Two-electron density-matrix bounds for the pentadienyl anion (C₅H₇⁻) with its C1–C2–C3–C4 dihedral at 120°, (8e, 8o)

The model geometry is planar C2v, with these bond lengths in Å: C1–C2, C4–C5 1.36; C2–C3, C3–C4 1.40; C1–H1, C5–H6 1.08; C1–H2, C5–H7 1.08; C2–H3, C4–H5 1.09; C3–H4 1.09. Angles: C4–C3–C2 124°, C1–C2–C3 128°, H3–C2–C3 116°, H1–C1–C2 122°, H2–C1–C2 122°. Dihedrals: C4–C3–C2–C1 180°, H1–C1–C2–C3 180°. From there the two halves turn rigidly about C2–C3, until the dihedral C1–C2–C3–C4 is 120°. H is the Coulomb Hamiltonian of 8 electrons in the 8 natural orbitals of a singlet CASSCF/6-31G solution, with 15 inner orbitals kept full. This finite model is defined by its integrals in double precision, and its lower bounds say nothing about the continuum.

Orbitals (main atomic weights):
1: σ(C2–C3); C3 2p 33%, C2 2p 28%, C2 2s 23%
2: σ(C2–H3); C2 2p 48%, H3 1s 40%
3: π(C2–C3, C3–C4); C3 2p 66%, C5 2p 13%
4: π(C1–C2); C1 2p 58%, C2 2p 38%
5: π*(C1–C2); C2 2p 52%, C1 2p 41%
6: π*(C3–C4, C4–C5); C4 2p 40%, C3 2p 23%, non-valence 19%
7: σ*(C2–H3); H3 1s 46%, C2 2s 23%
8: σ*(C2–C3); C2 2p 35%, C3 2p 26%, C3 2s 21%

The determinant Φ with occupations |22220000⟩ lies at −193.2129 hartree. E is H's lowest singlet eigenvalue, in millihartree (mEh) from there, and −E will be called the correlation energy. How closely does each positivity condition bound E, and what does it forbid?

Energy bounds are rounded outwards (lower ones down, upper ones up). The gaps and percentages that follow come from the printed numbers, and are rounded down where marked ≥.

⟨H⟩ is linear in the one- and two-electron density matrices (the moments), so its minimum under conditions that every state obeys is a lower bound, here certified in interval arithmetic. The minimizing moments are called the optimum. With annihilators a, occupations n = a†a and their total N, ⟨B†B⟩ ≥ 0 for any linear combination B of monomials aa (D), a†a† (Q) or a†a (G). For aaa (T1) or a†aa (T2), the three-electron terms cancel in ⟨B†B + BB†⟩ ≥ 0. The moments are spin-invariant, and obey the sum rules ⟨X(N − 8)⟩ = ⟨XS_z⟩ = 0 for X = 1 or a†a. So the 8 electrons form 10 singlet and 18 triplet pairs, as do the 8 holes. The 1,108 distinct moments fill blocks of these sizes.
operators | size
D, Q, spin 0 | 36
D, Q, spin 1 | 28
G, spin 0 | 64
G, spin 1 | 64
T1, spin 1/2 | 168
T1, spin 3/2 | 56
T2, spin 1/2 | 512
T2, spin 3/2 | 224

H couples Φ by V = 130 mEh to a function with occupations |22202000⟩ that lies Δ = 614 above it, so those two alone reach about Δ/2 − √(V² + Δ²/4) = −26. Full CI (1,764 singlet functions) gives a state Ψ with the leading weights |22220000⟩ 0.925, |22202000⟩ 0.036, |22020200⟩ 0.012, |20220020⟩ 0.0053, |02220002⟩ 0.0022, |12120101⟩ 0.0015 and occupations 1.984, 1.979, 1.964, 1.919, 0.084, 0.033, 0.022, 0.016. Ψ proves E ≤ −84.662 and is numerically exact, so a lower bound's gap to that is its own slack. Among cheaper upper bounds, CISD (153 functions) gives −80.2, CISDT (569 functions) gives −80.8 and CISDTQ (1,195 functions) gives −84.584.

In the ladder, Pauli caps each spin orbital at one electron. An eigenvalue is the least value of a condition's mean square over B with coefficients of norm 1, and the last column has those below −10⁻⁵ of the next two conditions, at each optimum.
conditions | E ≥ | gap | gap over −E | seconds | eigenvalues
D | −3659 | 3574.338 | 4222% | 0.6 | Q −3.0, G −12
D+Pauli | −2576 | 2491.338 | 2943% | 0.6 | Q −1.0, G −5.9
DQ | −402 | 317.338 | 375% | 0.6 | G −1.3, T1 −0.38
DG | −101.85 | 17.188 | 20% | 0.9 | Q −0.046, T1 −0.045
DQG | −96.53 | 11.868 | 14% | 0.9 | T1 −0.0088, T2 −0.017
DQG+T1 | −87.86 | 3.198 | 3.8% | 2.2 | T2 −0.0028
DQG+T2 | −84.933 | 0.271 | 0.32% | 23 | T1 −0.00015
DQG+T1+T2 | −84.916 | 0.254 | 0.30% | 25 | –

D alone lets orbital 2 [σ(C2–H3)] hold 3.89 electrons, and Pauli closes 30% of the D gap.

The D+Pauli optimum violates Q, for example on orbital 1 [σ(C2–C3)]. For B = a†₁↑a†₁↓, B†B = (1−n₁↑)(1−n₁↓) = 1 − n₁↑ − n₁↓ + n₁↑n₁↓ has the mean 0.004 in Ψ, but −0.753 in that optimum. In all, Q closes 87% of the D+Pauli gap. Imposing this inequality alone gives E ≥ −2486, or 4.1% of the gain from Q.

The DQ optimum violates G, for example on orbitals 1 [σ(C2–C3)], 4 [π(C1–C2)], 5 [π*(C1–C2)] and 6 [π*(C3–C4, C4–C5)]. Take B₁ = a†₆↑a₅↓ and B₂ = a†₁↑a₄↓.
rounded mean of | Ψ | DQ
B₁†B₁ = n₅↓(1−n₆↑) = n₅↓ − n₅↓n₆↑ | 0.041 | 0.012
B₂†B₂ = (1−n₁↑)n₄↓ = n₄↓ − n₁↑n₄↓ | 0.007 | −0.021
B₁†B₂ = a†₅↓a₆↑a†₁↑a₄↓ = a†₁↑a†₅↓a₆↑a₄↓ | 0.000 | −0.075
The last column's −0.021 for B₂ is already impossible, and the cross term makes it worse. For B = B₁ + B₂, ⟨B†B⟩ = 0.012 − 0.021 − 2×0.075 = −0.159, against 0.048 in Ψ. In all, G closes 96% of the DQ gap. Imposing this 2×2 block alone gives E ≥ −398, or 1.3% of the gain from G. All of G on these 4 orbitals gives E ≥ −373, or 9.5% of that gain.

The DG optimum violates Q, for example on orbitals 4 [π(C1–C2)] and 5 [π*(C1–C2)]. Take B₁ = a†₅↑a†₅↓ and B₂ = a†₄↑a†₄↓.
rounded mean of | Ψ | DG
B₁†B₁ = (1−n₅↑)(1−n₅↓) = 1 − n₅↑ − n₅↓ + n₅↑n₅↓ | 0.955 | 0.940
B₂†B₂ = (1−n₄↑)(1−n₄↓) = 1 − n₄↑ − n₄↓ + n₄↑n₄↓ | 0.038 | 0.035
B₁†B₂ = a₅↓a₅↑a†₄↑a†₄↓ = a†₄↑a†₄↓a₅↓a₅↑ | −0.189 | −0.203
In the last column the cross term's size exceeds the Cauchy–Schwarz limit √(0.940×0.035) = 0.181. For B = B₁ + 4B₂, ⟨B†B⟩ = 0.940 + 16×0.035 − 8×0.203 = −0.124, against 0.051 in Ψ. In all, Q closes 31% of the DG gap. Imposing this 2×2 block alone gives E ≥ −101.58, or 5.1% of the gain from Q. All of Q on these 2 orbitals gives E ≥ −100.77, or 20% of that gain.

The DQG optimum violates T1, for example on orbitals 3 [π(C2–C3, C3–C4)], 4 [π(C1–C2)] and 6 [π*(C3–C4, C4–C5)]. For B = a₆↑a₄↑a₃↑ (braces are anticommutators), {B†, B} = n₃↑n₄↑n₆↑ + (1−n₃↑)(1−n₄↑)(1−n₆↑) = 1 − n₃↑ − n₄↑ − n₆↑ + n₃↑n₄↑ + n₃↑n₆↑ + n₄↑n₆↑ has the rounded mean 0.000 in Ψ, but −0.002 in that optimum. In all, T1 closes 73% of the DQG gap. Imposing this inequality alone gives E ≥ −96.41, or 1.4% of the gain from T1. All of T1 on these 3 orbitals gives E ≥ −96.41, or 1.4% of that gain.

The DQG optimum violates T2, for example on orbitals 4 [π(C1–C2)], 5 [π*(C1–C2)] and 6 [π*(C3–C4, C4–C5)]. Take B₁ = a†₄↓a₆↑a₅↑, B₂ = a†₅↓a₆↑a₄↑ and B₃ = a†₆↓a₅↑a₄↑.
rounded mean of | Ψ | DQG
{B₁†, B₁} = (1−n₄↓)n₅↑n₆↑ + n₄↓(1−n₅↑)(1−n₆↑) = n₄↓ − n₄↓n₅↑ − n₄↓n₆↑ + n₅↑n₆↑ | 0.9423 | 0.9549
{B₂†, B₂} = n₄↑(1−n₅↓)n₆↑ + (1−n₄↑)n₅↓(1−n₆↑) | 0.0517 | 0.0383
{B₃†, B₃} = n₄↑n₅↑(1−n₆↓) + (1−n₄↑)(1−n₅↑)n₆↓ | 0.0035 | 0.0014
{B₁†, B₂} = −[n₆↑ + (1−n₆↑)]a†₅↑a†₅↓a₄↓a₄↑ = −a†₅↑a†₅↓a₄↓a₄↑ | 0.1886 | 0.1939
{B₁†, B₃} = [n₅↑ + (1−n₅↑)]a†₆↑a†₆↓a₄↓a₄↑ = a†₆↑a†₆↓a₄↓a₄↑ | −0.0048 | 0.0023
{B₂†, B₃} = −[n₄↑ + (1−n₄↑)]a†₆↑a†₆↓a₅↓a₅↑ = −a†₆↑a†₆↓a₅↓a₅↑ | −0.0026 | −0.0039
For B = B₁ − 4B₂ − 3B₃, the last column gives ⟨B†B + BB†⟩ = 0.9549 + 16×0.0383 + 9×0.0014 − 8×0.1939 − 6×0.0023 − 24×0.0039 = −0.0783, against 0.2586 in Ψ. In all, T2 closes 98% of the DQG gap. Imposing this 3×3 block alone gives E ≥ −96.45, or 0.7% of the gain from T2. All of T2 on these 3 orbitals gives E ≥ −96.42, or 0.9% of that gain.

T2 closes 92% of the DQG+T1 gap. Its eigenvalue −0.0028 at that optimum belongs to B = 0.33 n₆↑a₃↑ + 0.32 n₄↓a₄↑ − 0.32 n₅↓a₄↑ − 0.29 n₅↑a₄↑ + 0.29 n₆↓a₃↑ + …

The optima's moments, here and above, are uncertified. In this selection, n with no arrow counts both spins.
rounded mean of | Ψ | DQG+T1+T2 | DQG+T1 | DQG | DQ
n₁ | 1.984 | 1.983 | 1.982 | 1.978 | 1.652
n₂ | 1.979 | 1.978 | 1.976 | 1.976 | 1.658
n₃ | 1.964 | 1.964 | 1.960 | 1.957 | 1.289
n₄ | 1.919 | 1.919 | 1.918 | 1.912 | 1.517
n₅ | 0.084 | 0.084 | 0.088 | 0.091 | 0.430
n₆ | 0.033 | 0.033 | 0.034 | 0.040 | 0.760
n₇ | 0.022 | 0.022 | 0.023 | 0.024 | 0.343
n₈ | 0.016 | 0.016 | 0.017 | 0.021 | 0.350
a†₅↑a†₅↓a₄↓a₄↑ | −0.189 | −0.189 | −0.190 | −0.194 | −0.217
a†₆↑a†₆↓a₃↓a₃↑ | −0.112 | −0.112 | −0.114 | −0.120 | −0.043
a†₇↑a†₇↓a₂↓a₂↑ | −0.075 | −0.075 | −0.077 | −0.081 | −0.125

So −84.916 ≤ E ≤ −84.662. CISD provably holds at least 80.2/96.53 ≥ 83.0% of the correlation energy by DQG, and 80.2/84.916 ≥ 94.4% by DQG+T1+T2.